A Jastrow factor for the transverse-field Ising model on the complete bipartite graph of 3 + 3 sites

Each site has a spin ½ with Pauli matrices X, Y, Z, and a string is a product of these. Enclose the lowest eigenvalue E₀ of
  (a) H = Z₁Z₄ + Z₁Z₅ + Z₁Z₆ + Z₂Z₄ + Z₂Z₅ + Z₂Z₆ + Z₃Z₄ + Z₃Z₅ + Z₃Z₆ − 3X₁ − 3X₂ − 3X₃ − 3X₄ − 3X₅ − 3X₆
  (b) H = −Z₁Z₄ − Z₁Z₅ − Z₁Z₆ − Z₂Z₄ − Z₂Z₅ − 3Z₂Z₆ − Z₃Z₄ − Z₃Z₅ − Z₃Z₆ − 5X₁ − 2X₂ − 5X₃ − 5X₄ − 5X₅ − 2X₆

Bounds are rounded outwards (lower ones down, upper ones up). Percentages come from the rounded numbers as printed.

(a) Call a bond broken if its ZZ term is positive, and let ψ be the product of a factor x for each broken bond. No off-diagonal element of H is positive, so the least value of Hψ/ψ is a lower bound (Barta). Flipping a spin multiplies ψ by x for each of its bonds that breaks, and by 1/x for each that heals. Divide the size of each ZZ coupling into shares for its first and second site. Then Hψ/ψ is a sum over sites of a field term, the coefficient of X times those factors, and a bond term, the shares of the broken bonds minus those of the others. Each site can be minimized separately. Take
bond | x | shares of its two sites
1–4 | 6/7 | 1/2, 1/2
1–5 | 6/7 | 1/2, 1/2
1–6 | 6/7 | 1/2, 1/2
2–4 | 6/7 | 1/2, 1/2
2–5 | 6/7 | 1/2, 1/2
2–6 | 6/7 | 1/2, 1/2
3–4 | 6/7 | 1/2, 1/2
3–5 | 6/7 | 1/2, 1/2
3–6 | 6/7 | 1/2, 1/2
Each line names a site's bonds, and gives its field term plus its bond term for every pattern, in binary order with 1 for broken (00, 01, 10, 11 for two bonds):
  sites 1 (1–4, 1–5, 1–6), 2 (2–4, 2–5, 2–6), 3 (3–4, 3–5, 3–6), 4 (1–4, 2–4, 3–4), 5 (1–5, 2–5, 3–5) and 6 (1–6, 2–6, 3–6), x = (6/7, 6/7, 6/7), shares (1/2, 1/2, 1/2): −648/343 − 3/2, −18/7 − 1/2, −18/7 − 1/2, −7/2 + 1/2, −18/7 − 1/2, −7/2 + 1/2, −7/2 + 1/2, −343/72 + 3/2; least −2325/686
So E₀ ≥ −2325/686 − 2325/686 − 2325/686 − 2325/686 − 2325/686 − 2325/686 = −6975/343 ≥ −20.3353.

For an upper bound, take these blocks side by side (unnormalized, with Z = 1 on ↑):
  4|↑↑↑⟩ + 6|↑↑↓⟩ + 5|↑↓↑⟩ + 5|↑↓↓⟩ + 5|↓↑↑⟩ + 5|↓↑↓⟩ + 6|↓↓↑⟩ + 4|↓↓↓⟩ on sites 1, 3 and 4, with ⟨X₁⟩ = ⟨X₃⟩ = 50/51, ⟨Z₁⟩ = ⟨Z₃⟩ = ⟨Z₄⟩ = 0, ⟨X₄⟩ = 49/51, ⟨Z₁Z₄⟩ = ⟨Z₃Z₄⟩ = −10/51
  4|↑↑↑⟩ + 5|↑↑↓⟩ + 5|↑↓↑⟩ + 6|↑↓↓⟩ + 6|↓↑↑⟩ + 5|↓↑↓⟩ + 5|↓↓↑⟩ + 4|↓↓↓⟩ on sites 2, 5 and 6, with ⟨X₂⟩ = 49/51, ⟨Z₂⟩ = ⟨Z₅⟩ = ⟨Z₆⟩ = 0, ⟨X₅⟩ = ⟨X₆⟩ = 50/51, ⟨Z₂Z₅⟩ = ⟨Z₂Z₆⟩ = −10/51
A term's mean is the product of its parts' means in the blocks. This gives ⟨H⟩ = −10/51 − 10/51 − 10/51 − 10/51 − 3·(50/51) − 3·(49/51) − 3·(50/51) − 3·(49/51) − 3·(50/51) − 3·(50/51) = −934/51 ≤ −18.3137.

Hence −20.3353 ≤ E₀ ≤ −18.3137, a gap of 11% of the trial energy's depth below the spectrum's mean (at 0). Numerically (uncertified) E₀ ≈ −18.8817, so the lower bound has 72% of the slack.

(b) Take
bond | x | shares of its two sites
1–4 | 7/8 | 1/2, 1/2
1–5 | 7/8 | 1/2, 1/2
1–6 | 7/8 | 3/4, 1/4
2–4 | 7/8 | 1/4, 3/4
2–5 | 7/8 | 1/4, 3/4
2–6 | 3/5 | 3/2, 3/2
3–4 | 7/8 | 1/2, 1/2
3–5 | 7/8 | 1/2, 1/2
3–6 | 7/8 | 3/4, 1/4
The site terms are
  sites 1 (1–4, 1–5, 1–6) and 3 (3–4, 3–5, 3–6), x = (7/8, 7/8, 7/8), shares (1/2, 1/2, 3/4): −1715/512 − 7/4, −35/8 − 1/4, −35/8 − 3/4, −40/7 + 3/4, −35/8 − 3/4, −40/7 + 3/4, −40/7 + 1/4, −2560/343 + 7/4; least −7839/1372
  site 2 (2–4, 2–5, 2–6), x = (7/8, 7/8, 3/5), shares (1/4, 1/4, 3/2): −147/160 − 2, −245/96 + 1, −6/5 − 3/2, −10/3 + 3/2, −6/5 − 3/2, −10/3 + 3/2, −384/245 − 1, −640/147 + 2; least −467/160
  sites 4 (1–4, 2–4, 3–4) and 5 (1–5, 2–5, 3–5), x = (7/8, 7/8, 7/8), shares (1/2, 3/4, 1/2): −1715/512 − 7/4, −35/8 − 3/4, −35/8 − 1/4, −40/7 + 3/4, −35/8 − 3/4, −40/7 + 1/4, −40/7 + 3/4, −2560/343 + 7/4; least −7839/1372
  site 6 (1–6, 2–6, 3–6), x = (7/8, 3/5, 7/8), shares (1/4, 3/2, 1/4): −147/160 − 2, −6/5 − 3/2, −245/96 + 1, −10/3 + 3/2, −6/5 − 3/2, −384/245 − 1, −10/3 + 3/2, −640/147 + 2; least −467/160
So E₀ ≥ −7839/1372 − 467/160 − 7839/1372 − 7839/1372 − 7839/1372 − 467/160 ≥ −28.6918.

For an upper bound, take these blocks side by side:
  5|↑↑⟩ + 4|↑↓⟩ + 4|↓↑⟩ + 4|↓↓⟩ on sites 1 and 5, with ⟨X₁⟩ = ⟨X₅⟩ = 72/73, ⟨Z₁⟩ = ⟨Z₅⟩ = ⟨Z₁Z₅⟩ = 9/73
  5|↑↑⟩ + 2|↑↓⟩ + 2|↓↑⟩ + 3|↓↓⟩ on sites 2 and 6, with ⟨X₂⟩ = ⟨X₆⟩ = 16/21, ⟨Z₂⟩ = ⟨Z₆⟩ = 8/21, ⟨Z₂Z₆⟩ = 13/21
  5|↑↑⟩ + 4|↑↓⟩ + 4|↓↑⟩ + 4|↓↓⟩ on sites 3 and 4, with ⟨X₃⟩ = ⟨X₄⟩ = 72/73, ⟨Z₃⟩ = ⟨Z₄⟩ = ⟨Z₃Z₄⟩ = 9/73
This gives ⟨H⟩ = −(9/73)·(9/73) − 9/73 − (9/73)·(8/21) − (8/21)·(9/73) − (8/21)·(9/73) − 3·(13/21) − 9/73 − (9/73)·(9/73) − (9/73)·(8/21) − 5·(72/73) − 2·(16/21) − 5·(72/73) − 5·(72/73) − 5·(72/73) − 2·(16/21) ≤ −25.0956.

Hence −28.6918 ≤ E₀ ≤ −25.0956, a gap of 14% of the trial energy's depth below the spectrum's mean (at 0). Numerically E₀ ≈ −25.6285, so the lower bound has 85% of the slack.